Raising a 2-RDM bound without knowing the answer: 10 electrons in 8 orbitals of the anion [N-]=C=C=O with its N–C2–C3 angle at 125°

The anion C₂NO⁻ (SMILES [N-]=C=C=O, with its heavy atoms numbered from the left), with its N–C2–C3 angle set to 125°. It lies in the xy plane. Bond lengths in Å: N–C2 1.22; C2–C3 1.28. We keep 10 electrons in 8 localized RHF/6-31G orbitals, and freeze the other 18. Filled in the mean field: 1 = σ(C2–C3), 2 = sp(N), 3 = πz(N–C2–C3), 4 = π(C2–C3), 5 = p(N). Empty: 6 = πz*(N–C2), 7 = π*(C2–C3), 8 = σ*(C2–C3).

H = Σ h_pq E_pq + ½ Σ (pq|rs)(E_pq E_rs − δ_qr E_ps), where E_pq = a_p†a_q + b_p†b_q, and a and b annihilate up and down electrons. Our bounds are for this finite model, defined by these rounded integrals, with h_pq = h_qp, (pq|rs) = (qp|rs) = (rs|pq) and all others zero. Repulsion integrals under 15 were replaced by their mean field. All energies are in millihartree.
h11 = −4475, h22 = −3976, h33 = −3839, h44 = −3531, h55 = −3899, h66 = −3793, h77 = −3133, h88 = −3122, h12 = 10, h14 = −107, h15 = 78, h17 = −72, h18 = −233, h24 = −15, h25 = 34, h27 = 100, h36 = −124, h45 = 215, h47 = −221, h48 = 52, h57 = −79, h58 = −1, h78 = −108
(11|11) = 750, (11|22) = 255, (11|33) = 448, (11|44) = 525, (11|55) = 304, (11|66) = 370, (11|77) = 502, (11|88) = 691, (22|22) = 740, (22|33) = 374, (22|44) = 250, (22|55) = 599, (22|66) = 562, (22|77) = 268, (22|88) = 284, (33|33) = 452, (33|44) = 391, (33|55) = 403, (33|66) = 458, (33|77) = 379, (33|88) = 461, (44|44) = 485, (44|55) = 296, (44|66) = 340, (44|77) = 462, (44|88) = 516, (55|55) = 632, (55|66) = 541, (55|77) = 308, (55|88) = 335, (66|66) = 591, (66|77) = 342, (66|88) = 400, (77|77) = 476, (77|88) = 512, (88|88) = 695
(13|13) = 45, (14|14) = 75, (16|16) = 21, (17|17) = 31, (18|18) = 134, (23|23) = 24, (25|25) = 89, (26|26) = 80, (34|34) = 17, (36|36) = 123, (38|38) = 22, (47|47) = 135, (48|48) = 29, (56|56) = 23, (57|57) = 32, (58|58) = 16, (68|68) = 16, (78|78) = 46
(11|14) = 30, (11|17) = 27, (11|24) = −18, (11|25) = −17, (11|36) = −109, (11|47) = −19, (11|48) = −28, (11|57) = −49, (11|58) = −39, (11|78) = −15, (22|14) = 16, (22|18) = 30, (22|24) = 15, (22|27) = −43, (22|36) = 152, (22|45) = −16, (22|47) = 31, (22|57) = 88, (22|58) = 55, (22|78) = 41, (33|18) = 51, (33|36) = −24, (33|45) = −18, (33|47) = 52, (33|78) = 20, (44|36) = −78, (44|47) = 20, (44|48) = −21, (44|57) = −40, (44|58) = −27, (55|14) = 23, (55|18) = 36, (55|27) = −28, (55|36) = 116, (55|45) = −25, (55|47) = 37, (55|57) = 77, (55|58) = 43, (55|78) = 47, (66|18) = 62, (66|27) = −23, (66|36) = 84, (66|45) = −24, (66|47) = 62, (66|57) = 50, (66|58) = 25, (66|78) = 35, (77|36) = −61, (77|57) = −38, (77|58) = −20, (88|14) = 18, (88|17) = 26, (88|18) = 16, (88|36) = −102, (88|57) = −45, (88|58) = −37
(13|16) = −29, (13|68) = −19, (14|18) = −24, (14|47) = −45, (14|78) = 39, (16|68) = 15, (17|48) = 22, (18|36) = −23, (18|45) = −24, (18|47) = 94, (18|78) = 27, (23|26) = 41, (25|27) = 24, (25|28) = 19, (27|36) = −15, (36|47) = −22, (36|57) = 45, (36|58) = 31, (38|68) = −17, (45|47) = −29, (47|78) = 15, (57|58) = 19

We want a good lower bound on the energy E of the lowest singlet, and will compare with a trial state only at the end. The variational 2-RDM (two-electron reduced density matrix) lower bound, or bootstrap, is a semidefinite program. Its unknowns are the one- and two-body moments (expectation values), and it minimizes ⟨H⟩ under conditions that the true state meets. The moments that it finds, the minimizer, need not be those of any state. They can be taken real, and averaged over spin rotations and the changes of orbitals' signs that leave H unchanged. We start with the sum rules ⟨N⟩ = 10, ⟨E_pq N⟩ = 10⟨E_pq⟩ and ⟨S²⟩ = 0, and with ⟨O†O⟩ ≥ 0 for every O that removes two electrons (the P condition), adds two (Q) or moves one (G). At each step we try further conditions, going on to larger ones, up to a limit, if none gains much. We shortlist them by their results, and from that list keep the cheapest that gains at least two thirds as much as the best.

For orbital 1, say, α1 = a1†a1, β1 = b1†b1, α1′ = 1 − α1, n1 = E11, m1 = 2 − n1, S1 is its spin, and z1 and s1 project on zero and single occupation. Numbers are computed in floating point unless they are called proved. Proved bounds are rounded outwards. Unproved energies and gains can be off by 1 in their last digit, as we round them so that they add up. Working uses the printed numbers, an expectation value given without working uses the unrounded moments, and a 0 may be a small number rounded.

Step 1. P, Q and G give −21586.718. We show a few of the moments, rounded, in units of 10⁻⁴.
moment | meaning | minimizer
n7 | electrons in π*(C2–C3) | 972
n6 | electrons in πz*(N–C2) | 798
m4 | holes in π(C2–C3) | 624
m4n7 | holes in π(C2–C3) times electrons in π*(C2–C3) | 1194
m3n6 | holes in πz(N–C2–C3) times electrons in πz*(N–C2) | 889
n6n7 | electrons in πz*(N–C2) times electrons in π*(C2–C3) | 609
S5·S7 | spin correlation of p(N) and π*(C2–C3) | −184
S3·S6 | spin correlation of πz(N–C2–C3) and πz*(N–C2) | −163
S6·S7 | spin correlation of πz*(N–C2) and π*(C2–C3) | −49
E74² | a pair from π(C2–C3) to π*(C2–C3) | −3032
E63² | a pair from πz(N–C2–C3) to πz*(N–C2) | −2434
E63E75 | electrons from πz(N–C2–C3) to πz*(N–C2) and from p(N) to π*(C2–C3) | −2298

Erdahl's T1 condition is ⟨O†O + OO†⟩ ≥ 0 for any sum O of products of three annihilators. The three-body terms cancel. T2 is like T1, but for products of a creator followed by two annihilators. The negative eigenvalues of the whole T1 matrix, over spin orbitals, add up to −1153 in those units, with most weight on products of the orbitals 178 (10%), 477 (7%), 478 (7%) and 138 (7%). Those of T2 add up to −7765, led by 5†47 (2%), 6†18 (2%), 4†47 (2%) and 4†57 (2%).

To find the numbered tests, we scan thousands of simple inequalities at the minimizer, and pick a few that it breaks, favouring short ones with a large estimated gain.

(1) The spin of π*(C2–C3) can couple to σ(C2–C3) only while that holds one electron, and S1·S7 is −¾ in a singlet and ¼ in a triplet. So S1·S7 ≤ ¼ s1.
⟨¼ s1 − S1·S7⟩ = ¼(35) − 18 = −9.25, which is impossible.

(2) The spin of σ(C2–C3) can't pair fully with π(C2–C3) and σ*(C2–C3) at once. They have spin j ≤ 1, and its product with a spin ½ is at least −(j + 1)/2. So S1·(S4 + S8) ≥ −s1.
⟨s1 + S1·S4 + S1·S8⟩ = 35 + (−21) + (−27) = −13, which is impossible.

Braces limit O to some orbitals. Three sets in braces give the orbitals for each of O's three factors. Doublet or quartet limits O to that spin. We can ask that a few orbitals have a positive reduced density matrix, with only the electron numbers and spins that the other orbitals can complete. Its higher moments are new unknowns, shared with any other condition on those orbitals. The Brillouin conditions are ⟨[H, E_pq]⟩ = 0, which holds in any eigenstate.
A condition's cost is its number of Lagrange multipliers: one for an equation or inequality, and r(r + 1)/2 for each spin block with r rows, which makes 6304 for P, Q and G. Its least eigenvalue is that of its matrix at the current minimizer, in the moments' units, with a row for each distinct product of operators. Its gain is the rise in the bound when we add it and solve again. A density matrix has a row for each allowed state. Higher moments are chosen to make the least eigenvalue as large as possible, even where kept conditions share them.
To search for good orbitals for a type of condition, we estimate the gains of many choices, solve with up to three of the most promising, and list the best. Other candidates may just take the orbitals of a numbered test. In all we solve with 12 conditions, and list 9.
condition | cost | least eigenvalue | gain
Brillouin conditions | 28 | – | 0.000
(1) for every choice of orbitals | 56 | – | 0.097
density matrix of {1,7,8} | 105 | −1.4 | 0.465
density matrix of {1,4,8} | 105 | −1.3 | 0.449
(2) for every choice of orbitals | 168 | – | 0.122
quartet T1 on {1,3,5,6,7,8} | 210 | −13 | 0.310
T1 on {1,4,7,8} | 220 | −24 | 0.648
quartet T2 on {1,4,7,8} | 300 | −14 | 0.839
T2 on {1,2,4,5}†{1,4}{4,8} | 484 | −18 | 0.428
Nothing comes from the Brillouin conditions, since P, Q and G are the same in any orbitals, so that no rotation of the minimizer can lower its energy. We keep T1 on {1,4,7,8}, and the bound rises to −21586.070.

Step 2. From here on we mostly pick moments that have changed a lot, or that a test below depends on.
moment | meaning | last minimizer | minimizer
m3 | holes in πz(N–C2–C3) | 553 | 549
m3n8 | holes in πz(N–C2–C3) times electrons in σ*(C2–C3) | 101 | 134
S1·S7 | spin correlation of σ(C2–C3) and π*(C2–C3) | 18 | 11
S5·S6 | spin correlation of p(N) and πz*(N–C2) | 13 | 5
E75 | an electron from p(N) to π*(C2–C3) | −1154 | −1123

The negative eigenvalues of T1 add up to −1068, led by 138 (13%), 577 (7%), 477 (7%) and 566 (6%). Those of T2 add up to −7569, led by 6†18 (2%), 4†57 (2%), 7†38 (2%) and 6†38 (2%).

(3) X = α1′ + β3′ − α8 takes integer values, so X(X − 1) ≥ 0.
⟨½X(X − 1)⟩ = ⟨α8 + α1′β3′ − α1′α8 − β3′α8⟩ = 66 + 7 − 55 − 38 = −20, which is impossible.

(4) W = 8 S3·S6 + 3 S3·S5 vanishes unless πz(N–C2–C3) has an unpaired electron. If only orbital 6 has one too, W ≥ −6, and if only 5 has, W ≥ −9/4. If both have, W is 11/4 in the quartet and −25/4 or ¾ in the doublets. So W ≥ −(25/4) s3.
⟨(25/4) s3 + 8 S3·S6 + 3 S3·S5⟩ = (25/4)(205) + 8(−164) + 3(−35) ≈ −136, which is impossible.

T2′ extends T2 by letting each of its two squares add its own single annihilators, on any of the same orbitals, to O.
We solve with 15 conditions, and list 11.
condition | cost | least eigenvalue | gain
Brillouin conditions | 28 | – | 0.006
T2′ on {3,6} | 81 | −6.9 | 0.047
density matrix of {1,3,8} | 105 | −1.7 | 0.301
density matrix of {1,7,8} | 105 | −0.44 | 0.258
density matrix of {3,5,6} | 105 | −1.2 | 0.187
(3) for every choice of orbitals | 168 | – | 0.201
quartet T2 on {1,5,7,8} | 300 | −11 | 0.631
quartet T2 on {1,4,7,8} | 300 | −10 | 0.511
(4) for every choice of orbitals | 336 | – | 0.158
T1 on {1,3,5,6,8} | 875 | −34 | 0.612
T1 on {1,8}{1,5,6,8}{1,3,6,7,8} | 925 | −35 | 0.780
We keep quartet T2 on {1,5,7,8}, and the bound rises to −21585.439.

Step 3.
moment | meaning | last minimizer | minimizer
m3 | holes in πz(N–C2–C3) | 549 | 543
z3 | πz(N–C2–C3) empty | 172 | 173
m4m5 | holes in π(C2–C3) times holes in p(N) | 220 | 279
S1·S5 | spin correlation of σ(C2–C3) and p(N) | 11 | 0
E63² | a pair from πz(N–C2–C3) to πz*(N–C2) | −2433 | −2443

The negative eigenvalues of T1 add up to −1062, led by 138 (8%), 577 (8%), 477 (7%) and 566 (6%). Those of T2 add up to −8199, led by 4†57 (3%), 5†47 (2%), 3†57 (2%) and 6†38 (2%).

(5) W = 3 S3·S6 − S3·S7 vanishes unless πz(N–C2–C3) has an unpaired electron. If only orbital 6 has one too, W ≥ −9/4, and if only 7 has, W ≥ −¼. If both have, W is ½ in the quartet and −½ ± ½√13 in the doublets. So, rounding down, W ≥ −(19/8) s3.
⟨(19/8) s3 + 3 S3·S6 − S3·S7⟩ = (19/8)(197) + 3(−160) − 15 ≈ −27.1, which is impossible.

(6) X = β3′ + α6 − α3′ takes integer values, so X(X − 1) ≥ 0.
⟨½X(X − 1)⟩ = ⟨α3′ − α3′β3′ − α3′α6 + β3′α6⟩ = 272 − 173 − 272 + 165 = −8, which is impossible.

We solve with 15 conditions, and list 10.
condition | cost | least eigenvalue | gain
(6) alone | 1 | – | 0.064
(5) alone | 1 | – | 0.023
density matrix of {3,6} | 15 | −2.1 | 0.075
Brillouin conditions | 28 | – | 0.009
T2′ on {3,6} | 81 | −8.6 | 0.075
quartet T2 on {4,5,7,8} | 300 | −33 | 0.296
T1 on {1,4}{4,5,7}{5,7,8} | 370 | −30 | 0.408
quartet T1 on {1,3,4,5,6,7,8} | 630 | −16 | 0.329
density matrix of {1,4,7,8} | 902 | −0.37 | 0.775
T1 on {1,8}{1,5,6,8}{1,3,6,7,8} | 925 | −26 | 0.458
We keep the density matrix of {1,4,7,8}, and the bound rises to −21584.664.

Step 4.
moment | meaning | last minimizer | minimizer
S3·S5 | spin correlation of πz(N–C2–C3) and p(N) | −32 | −44
S3·S6 | spin correlation of πz(N–C2–C3) and πz*(N–C2) | −160 | −163
S4·S5 | spin correlation of π(C2–C3) and p(N) | −40 | −23
E74² | a pair from π(C2–C3) to π*(C2–C3) | −3022 | −3047
E81E63 | electrons from σ(C2–C3) to σ*(C2–C3) and from πz(N–C2–C3) to πz*(N–C2) | 305 | 365

The negative eigenvalues of T1 add up to −908, led by 577 (9%), 138 (9%), 566 (6%) and 166 (6%). Those of T2 add up to −7243, led by 4†57 (3%), 3†57 (2%), 4†27 (2%) and 4†47 (2%).

(7) This tests the spins and occupations of πz(N–C2–C3), p(N) and πz*(N–C2) with the T2 operators u = b3†a3a6, v = b5†a5a6 and w = b7†a6a7, writing (u,v) for ⟨u†v + vu†⟩.
(u,u) = ⟨α3β3′α6 + α3′β3α6′⟩ = ⟨α3′ − α3′β3′ − α3′α6 + β3′α6⟩ = 273 − 168 − 273 + 164 = −4, which is already impossible
(v,v) = ⟨α5β5′α6 + α5′β5α6′⟩ = ⟨α5′ − α5′β5′ − α5′α6 + β5′α6⟩ = 230 − 66 − 111 + 119 = 172
(w,w) = ⟨α6α7β7′ + α6′α7′β7⟩ = ⟨β7 + α6α7 − α6β7 − α7β7⟩ = 471 + 139 − 161 − 305 = 144
(u,v) = ⟨−a3†b5†b3a5⟩ = −29
(u,w) = ⟨a3†b7†b3a7⟩ = −16
(v,w) = ⟨a5†b7†b5a7⟩ = 119
For O = 11u + 2v − w, (O,O) = 121(−4) + 4(172) + 144 + 44(−29) − 22(−16) − 4(119) = −1052, which is impossible.

We solve with 11 conditions, and list 6.
condition | cost | least eigenvalue | gain
quartet T1 on {1,2,4,5,7,8} | 210 | −14 | 0.218
T2 on {3,5,7}†{6}{3,5,7} | 216 | −10 | 0.121
T1 on {1,4}{7,8}{3,4,5,7} | 484 | −17 | 0.230
T1 on {2,4,5,6,7} | 875 | −37 | 0.204
density matrix of {2,4,5,7} | 902 | −1.6 | 0.544
T2 on {3,6}†{3,6}{1,2,4,5,7,8} | 1476 | −21 | 0.364
We keep the density matrix of {2,4,5,7}, and the bound rises to −21584.120.

Step 5. The unit is now 10⁻⁵.
moment | meaning | last minimizer | minimizer
m3 | holes in πz(N–C2–C3) | 5455 | 5409
m4m5 | holes in π(C2–C3) times holes in p(N) | 2261 | 996
m4n6 | holes in π(C2–C3) times electrons in πz*(N–C2) | 3453 | 1719
S3·S8 | spin correlation of πz(N–C2–C3) and σ*(C2–C3) | 119 | 132
E63 | an electron from πz(N–C2–C3) to πz*(N–C2) | 7127 | 7082

The negative eigenvalues of T2 add up to −46644, led by 3†36 (3%), 6†38 (3%), 3†56 (2%) and 6†18 (2%).

(8) X = α1′ + β3′ + α6 − α3′ − α8 takes integer values, so X(X − 1) ≥ 0.
⟨½X(X − 1)⟩ = ⟨α3′ + α8 − α1′α3′ + α1′β3′ + α1′α6 − α1′α8 − α3′β3′ − α3′α6 + β3′α6 + α3′α8 − β3′α8 − α6α8⟩ = 2704 + 638 − 142 + 110 + 431 − 514 − 1684 − 2703 + 1614 + 226 − 314 − 459 = −93, which is impossible.

We solve with 8 conditions, and list 5.
condition | cost | least eigenvalue | gain
density matrix of {3,5,6} | 105 | −15 | 0.248
density matrix of {1,3,6,8} | 902 | −5.8 | 0.630
quartet T2 on {1,4,5,7,8} | 1275 | −127 | 0.543
T2 on {3,6}†{3,6}{1,2,4,5,7,8} | 1476 | −251 | 0.414
T2 on {3,5,6,7,8}†{3,6}{5,6,8} | 1865 | −264 | 0.261
We keep the density matrix of {1,3,6,8}, and the bound rises to −21583.490.

We stop here, at our limit of five steps.

How much is still missing? The bound has risen by 3.228, while the sum of T2's negative eigenvalues, in units of 10⁻³, has gone from −777 to −398. But that sum can't see what T2 itself misses, so a small one doesn't mean a small gap. To know, we need an upper bound.
A configuration lists the number of electrons in each orbital. The upper bound comes from a trial state, here the lowest singlet eigenvector, at −21578.044. Its main configurations, with their weights rounded down, are 22222000 92.1%, 22202020 2.2%, 22022200 1.2%, 22121110 1.2%, 22221010 0.60%, 12212011 0.44%. So the gap was 8.674 and is now 5.446, with 37% of it closed.

These five additions cost 3226. Leaving out each addition in turn would lose 0.000, 0.348, 0.467, 0.609 and 0.630. So T1 on {1,4,7,8} could now be dropped. For comparison, P, Q and G would leave 4.863 with all of T1 at a cost of 15792, or 0.471 with all of T2′ at a cost of 164856.

For the conditions that we kept, the Lagrange multipliers write H as a constant plus terms with nonnegative expectation values (a sum-of-squares certificate, too long to print). Rounding them and the trial state, checking in exact arithmetic and rounding the result outwards proves −21583.491 ≤ E ≤ −21578.044.
Evaluating the certificate in the trial state shows where the remaining gap is, rounded so as to add up: 0.264 in P, 0.828 in Q, 3.036 in G, 0.185 in quartet T2 on {1,5,7,8}, 0.234 in the density matrix of {1,4,7,8}, 0.282 in the density matrix of {2,4,5,7} and 0.617 in the density matrix of {1,3,6,8}. The other condition has under 0.001.